The cost of spin 13 in Fl⁸⁰⁺

In atomic units and in the continuum, 34 electrons around a fixed charge 114 have H = Σ (pᵢ²/2 − 114/rᵢ) + Σ 1/rᵢⱼ, with 561 pairs. E is the lowest energy, and E′ the lowest with 30 spins up and 4 down (total spin at least 13). Bound Δ = E′ − E.

Final and intermediate bounds are rounded outwards (lower ones down, upper ones up), with their coefficients rounded in the safe direction. Percentages come from the printed numbers.

1. Bare shells. Each spin has n² places at −6498/n². Freely filled, the shells hold 2, 8, 18, 6. At spin 13 they hold 1, 4, 9, 16 up and 1, 3 down. Without repulsion,
E ≥ −6498·(2 + 8/4 + 18/9 + 6/16) = −165699/4 ≥ −41430,
E′ ≥ −6498·(2 + 7/4 + 9/9 + 16/16) = −74727/2 ≥ −37370.

2. Screened shells. Let v = δ/(e^(δr) − 1). Lowering the centrifugal 1/r² to v² + δv makes −114v solvable (Eckart), with levels −(114/n − nδ/2)²/2 for all ℓ < n. Once n²δ ≥ 228 a level counts as 0, which is higher. The two fillings give at least
S = −(114 − δ/2)² − 4(57 − δ)² − 9(38 − 3δ/2)² = −38988 + 1596δ − 49δ²/2, if δ ≥ 57/4, which unbinds n = 4 and leaves 6 of the 34 at zero energy;
S′ = −(114 − δ/2)² − (7/2)(57 − δ)² − (9/2)(38 − 3δ/2)² − 8(57/2 − 2δ)² = −74727/2 + 1938δ − 367δ²/8.
A cloud with potential Q(1/r − v) turns p²/2 − 114/r into Q/114 of the screened operator plus 1 − Q/114 of the bare one, and each is filled separately.

3. Onsager's inequality. The kernel (1 − e^(−μr))/r < 1/r is positive definite, and completing its square about a potential u(r)/r with u(0) = 0 gives Σ 1/rᵢⱼ ≥ Σ u(rᵢ)/rᵢ − ½∫(u′² + u″²/μ²)dr − 17μ. For u = Q(1 − rv) the integral term is Q²(δ + δ³/(5μ²))(15 − π²)/36, and (15 − π²)/36 < 1/7. Here and below, the rows show each energy's best Q from a scan of integers, and one other.
Q = 34, μ = 1.6δ: E ≥ (17/57)S − (40/57)·41430 − (1156/7 + 1156/(35·1.6²) + 34·1.6/2)δ ≥ −40710 + 270.7δ − 7.308δ², at least −38210 for δ = 19.
Q = 38, μ = 1.7δ: E ≥ (1/3)S − (2/3)·41430 − (1444/7 + 1444/(35·1.7²) + 34·1.7/2)δ ≥ −40620 + 282.5δ − 8.167δ², at least −38180 for δ = 17.
Q = 34, μ = 1.6δ: E′ ≥ (17/57)S′ − (40/57)·37370 − (1156/7 + 1156/(35·1.6²) + 34·1.6/2)δ ≥ −37370 + 372.7δ − 13.69δ², at least −34840 for δ = 14.
Q = 38, μ = 1.7δ: E′ ≥ (1/3)S′ − (2/3)·37370 − (1444/7 + 1444/(35·1.7²) + 34·1.7/2)δ ≥ −37370 + 396.5δ − 15.30δ², at least −34810 for δ = 13.

4. Trial states. For this bound, take the fillings 1s² 2p⁶ 2s² 3d¹⁰ 3s² 3p⁶ 4f⁶ and 1s² 2p⁶ 2s¹ 3d⁵ 3s¹ 3p³ 4f⁷ 4s¹ 4p³ 4d⁵, which needn't be the atom's own. Average over determinants and drop exchange. By Newton's theorem each pair repels by at most ⟨1/r⟩ of its later member, so each subshell sees a point charge Z* and can be hydrogenic. Within a nodeless one there is a further factor 1 − C(4n, 2n)/16ⁿ, at most 5/8 for 1s, 0.73 for 2p, 0.78 for 3d and 0.81 for 4f. Some combination of hydrogenic 3d and 4d is orthogonal to the 3d already chosen, and serves as 4d with energy at most −Z*²/32; likewise for 2s, 3s, 3p, 4s and 4p.
1s²: Z* = 114 − 5/16 = 113.6875, energy −2·113.6875²/2 ≤ −12924
2p⁶: Z* = 114 − 2 − 2.5·0.73 = 110.175, energy −6·110.175²/8 ≤ −9103
2s²: Z* = 114 − 8 − 0.5 = 105.5, energy −2·105.5²/8 ≤ −2782
3d¹⁰: Z* = 114 − 10 − 4.5·0.78 = 100.49, energy −10·100.49²/18 ≤ −5610
3s²: Z* = 114 − 20 − 0.5 = 93.5, energy −2·93.5²/18 ≤ −971
3p⁶: Z* = 114 − 22 − 2.5 = 89.5, energy −6·89.5²/18 ≤ −2670
4f⁶: Z* = 114 − 28 − 2.5·0.81 = 83.975, energy −6·83.975²/32 ≤ −1322
The sum is −35382, and rounding up, E ≤ −35380.
1s²: Z* = 114 − 5/16 = 113.6875, energy −2·113.6875²/2 ≤ −12924
2p⁶: Z* = 114 − 2 − 2.5·0.73 = 110.175, energy −6·110.175²/8 ≤ −9103
2s¹ (1↑, 0↓): Z* = 114 − 8 = 106, energy −106²/8 ≤ −1404
3d⁵ (5↑, 0↓): Z* = 114 − 9 − 2·0.78 = 103.44, energy −5·103.44²/18 ≤ −2972
3s¹ (1↑, 0↓): Z* = 114 − 14 = 100, energy −100²/18 ≤ −555
3p³ (3↑, 0↓): Z* = 114 − 15 − 1 = 98, energy −3·98²/18 ≤ −1600
4f⁷ (7↑, 0↓): Z* = 114 − 18 − 3·0.81 = 93.57, energy −7·93.57²/32 ≤ −1915
4s¹ (1↑, 0↓): Z* = 114 − 25 = 89, energy −89²/32 ≤ −247
4p³ (3↑, 0↓): Z* = 114 − 26 − 1 = 87, energy −3·87²/32 ≤ −709
4d⁵ (5↑, 0↓): Z* = 114 − 29 − 2 = 83, energy −5·83²/32 ≤ −1076
The sum is −32505, and rounding up, E′ ≤ −32500.

Result: Δ ≥ 35380 − 34810 = 570 and Δ ≤ 38180 − 32500 = 5680. So the ground state of Fl⁸⁰⁺ has spin at most 12. The bare shells alone give Δ ≥ −1990, so the proof needs the screening. The interval from 570 to 5680 is 126% as wide as the bare value of Δ, which step 1 puts at 41430 − 37370 = 4060. A numerical mean field gives −36379 and −33218, so Δ ≈ 3161 (uncertified).

Second case. The cost of spin 12 in Ru¹⁰⁺. 34 electrons around a fixed charge 44 have H = Σ (pᵢ²/2 − 44/rᵢ) + Σ 1/rᵢⱼ, with 561 pairs. E is the lowest energy, and E′ the lowest with 29 spins up and 5 down (total spin at least 12).

1. Bare shells. Each spin has n² places at −968/n². Freely filled, the shells hold 2, 8, 18, 6. At spin 12 they hold 1, 4, 9, 15 up and 1, 4 down. Without repulsion,
E ≥ −968·(2 + 8/4 + 18/9 + 6/16) = −6171,
E′ ≥ −968·(2 + 8/4 + 9/9 + 15/16) = −11495/2 ≥ −5748.

2. Screened shells. The two fillings give at least
S = −(44 − δ/2)² − 4(22 − δ)² − 9(44/3 − 3δ/2)² = −5808 + 616δ − 49δ²/2, if δ ≥ 11/2, which unbinds n = 4 and leaves 6 of the 34 at zero energy;
S′ = −(44 − δ/2)² − 4(22 − δ)² − (9/2)(44/3 − 3δ/2)² − (15/2)(11 − 2δ)² = −11495/2 + 748δ − 355δ²/8.

3. Onsager's inequality. The kernel (1 − e^(−μr))/r < 1/r is positive definite, and completing its square about a potential u(r)/r with u(0) = 0 gives Σ 1/rᵢⱼ ≥ Σ u(rᵢ)/rᵢ − ½∫(u′² + u″²/μ²)dr − 17μ.
Q = 34, μ = 1.6δ: E ≥ (17/22)S − (5/22)·6171 − (1156/7 + 1156/(35·1.6²) + 34·1.6/2)δ ≥ −5891 + 270.7δ − 18.94δ², at least −4924 for δ = 7.1.
Q = 38, μ = 1.7δ: E ≥ (19/22)S − (3/22)·6171 − (1444/7 + 1444/(35·1.7²) + 34·1.7/2)δ ≥ −5858 + 282.5δ − 21.16δ², at least −4916 for δ = 6.7.
Q = 34, μ = 1.6δ: E′ ≥ (17/22)S′ − (5/22)·5748 − (1156/7 + 1156/(35·1.6²) + 34·1.6/2)δ ≥ −5748 + 372.7δ − 34.29δ², at least −4736 for δ = 5.4.
Q = 39, μ = 1.7δ: E′ ≥ (39/44)S′ − (5/44)·5748 − (1521/7 + 1521/(35·1.7²) + 34·1.7/2)δ ≥ −5748 + 401.7δ − 39.34δ², at least −4723 for δ = 5.1.

4. Trial states.
1s²: Z* = 44 − 5/16 = 43.6875, energy −2·43.6875²/2 ≤ −1908
2p⁶: Z* = 44 − 2 − 2.5·0.73 = 40.175, energy −6·40.175²/8 ≤ −1210
2s²: Z* = 44 − 8 − 0.5 = 35.5, energy −2·35.5²/8 ≤ −315
3d¹⁰: Z* = 44 − 10 − 4.5·0.78 = 30.49, energy −10·30.49²/18 ≤ −516
3s²: Z* = 44 − 20 − 0.5 = 23.5, energy −2·23.5²/18 ≤ −61
3p⁶: Z* = 44 − 22 − 2.5 = 19.5, energy −6·19.5²/18 ≤ −126
4f⁶: Z* = 44 − 28 − 2.5·0.81 = 13.975, energy −6·13.975²/32 ≤ −36
The sum gives E ≤ −4172.
1s²: Z* = 44 − 5/16 = 43.6875, energy −2·43.6875²/2 ≤ −1908
2p⁶: Z* = 44 − 2 − 2.5·0.73 = 40.175, energy −6·40.175²/8 ≤ −1210
2s²: Z* = 44 − 8 − 0.5 = 35.5, energy −2·35.5²/8 ≤ −315
3d⁵ (5↑, 0↓): Z* = 44 − 10 − 2·0.78 = 32.44, energy −5·32.44²/18 ≤ −292
3s¹ (1↑, 0↓): Z* = 44 − 15 = 29, energy −29²/18 ≤ −46
3p³ (3↑, 0↓): Z* = 44 − 16 − 1 = 27, energy −3·27²/18 ≤ −121
4f⁷ (7↑, 0↓): Z* = 44 − 19 − 3·0.81 = 22.57, energy −7·22.57²/32 ≤ −111
4s¹ (1↑, 0↓): Z* = 44 − 26 = 18, energy −18²/32 ≤ −10
4p³ (3↑, 0↓): Z* = 44 − 27 − 1 = 16, energy −3·16²/32 = −24
4d⁴ (4↑, 0↓): Z* = 44 − 30 − 1.5 = 12.5, energy −4·12.5²/32 ≤ −19
The sum gives E′ ≤ −4056.

Result: Δ ≥ 4172 − 4723 = −551 and Δ ≤ 4916 − 4056 = 860. The first says less than the trivial Δ ≥ 0, so these bounds don't exclude spin 12 from the ground state. The interval from 0 to 860 is 203% as wide as the bare value of Δ, which step 1 puts at 6171 − 5748 = 423. A numerical mean field gives −4412 and −4247, so Δ ≈ 165 (uncertified).